The ground-state spin of V₁₅ as a triangle between two hexagons

Sites 1, 3, 5, 7, 9, 11 are V⁴⁺ (s = 1/2); sites 2, 4, 6, 8, 10, 12, 13, 14, 15 are V³⁺ (s = 1). H = Σ J Sᵢ·Sⱼ over 24 bonds (model values, cm⁻¹):
J = 200 on 1–3, 1–5, 3–5, 7–9, 7–11, 9–11
J = 40 on 1–6, 2–3, 4–5, 7–12, 8–9, 10–11
J = 20 on 1–2, 2–13, 3–4, 4–14, 5–6, 6–15, 7–8, 8–13, 9–10, 10–14, 11–12, 12–15
Without diagonalizing, which total spin from 0 to 12 has the least energy E(S)? M is the total Sᶻ.

Bounds are rounded outwards (lower ones down, upper ones up). Differences and the percentage come from the printed bounds.

Lieb–Mattis fails on the loop 1–2–3–1, with its 3 antiferromagnetic bonds. A best collinear state turns 3, 4, 6, 9, 10, 12, 13 down and frustrates 1–2, 1–5, 3–4, 7–8, 7–11, 9–10, for an energy −600 + 2×140 = −320 and |M| = 0. A matrix-product state certifies E(0) ≤ −612.21. Any sector with a lower bound above that is out.

Split H − 70M into solvable pieces, whose minima add up to a lower bound. S(A) sums the spins on the sites A, and a ⊗ b → c gives the sizes of two spins and of their sum. M′ is a piece's own M:
  10 S₁·S₆ − 15M′ is least at 1/2 ⊗ 1 → 1/2: 10×(−1) − 15×(1/2) = −17.5; likewise S₂·S₃, S₄·S₅, S₇·S₁₂, S₈·S₉ and S₁₀·S₁₁
  10 S₂·S₁₃ − 20M′ is least at 1 ⊗ 1 → 1: 10×(−1) − 20×1 = −30; likewise S₄·S₁₄, S₆·S₁₅, S₈·S₁₃, S₁₀·S₁₄ and S₁₂·S₁₅
  10 S₂·S(3,13) − 15M′ is least at 1 ⊗ 3/2 → 1/2: 10×(−2.5) − 15×(1/2) = −32.5; likewise S₄·S(5,14), S₆·S(1,15), S₈·S(9,13), S₁₀·S(11,14) and S₁₂·S(7,15)
  10 S(1,2,3)² − 20M′ is least at spin 0: 10×0 − 20×0 = 0; likewise S(1,5,6)², S(3,4,5)², S(7,8,9)², S(7,11,12)² and S(9,10,11)²
  90 S(1,3,5)² is least at spin 1/2: 90×0.75 = 67.5; likewise S(7,9,11)²
Bonds in several pieces get their full J: 180 + 20 = 200 on 1–3; 20 + 2×10 = 40 on 1–6; 2×10 = 20 on 2–13 (and bonds equivalent by symmetry). The pieces' fields total 2×20 + 2×15 = 70 on every site. Subtract the squares' s(s+1) terms, 615. The sum is −6×17.5 − 6×30 − 6×32.5 + 2×67.5 − 615 = −960, so at M = S, E(S) ≥ −960 + 70S. That reaches −612.21 at S ≈ 4.97, and excludes S ≥ 5.

A moment bound minimizes ⟨H⟩ requiring only ⟨O†O⟩ ≥ 0 for spin polynomials O of a given degree (at degree 3, scalars and vectors on connected sites), and that S² acts as S(S+1) in the moments used. Optimality adds two facts about a sector's lowest state: ⟨[H, Sᵢ·Sⱼ×Sₖ]⟩ = 0, and ⟨[O, [H, O]]⟩ ≥ 0 for O = Σ c Sᵢ·Sⱼ. Certified bounds on E(S) (costs are for S = 0), with a dash where one wasn't run:
S | multiplets | degree 1 (19 moments, <0.1 s) ≥ | degree 2 (859, 2 s) ≥ | + optimality (859, 3 s) ≥ | + degree 3 (2520, 14 s) ≥ | trial ≤
0 | 11,009 | −944.56 | −624.06 | −621.40 | −613.70 | −612.21
1 | 29,295 | −937.74 | −622.86 | −620.18 | −609.79 | −601.13
2 | 38,351 | −923.78 | −614.13 | −609.86 | – | –
3 | 37,219 | −902.21 | −591.41 | – | – | –
4 | 29,115 | −872.57 | −557.70 | – | – | –
5 | 18,851 | −834.58 | −515.31 | – | – | –
The spins not listed are already excluded.

Degree 1 removes none; degree 2 removes S = 3 and 4; optimality removes S = 2; degree 3 removes S = 1. E(0) is enclosed to 1.49 cm⁻¹ (0.24% of 612.21). So the ground state has S = 0, as the collinear state suggests. The lowest level of another spin lies between −609.86 + 612.21 = 2.35 and −601.13 + 613.7 = 12.57 cm⁻¹ higher.

Uncertified, symmetrized ⟨Sᵢ·Sⱼ⟩ at S = 0 in the last relaxation (trial state in brackets), for one bond of each symmetry class: −0.02 (−0.02) on 1–2, −0.24 (−0.24) on 1–3, −0.61 (−0.61) on 1–6, −1.45 (−1.45) on 2–13.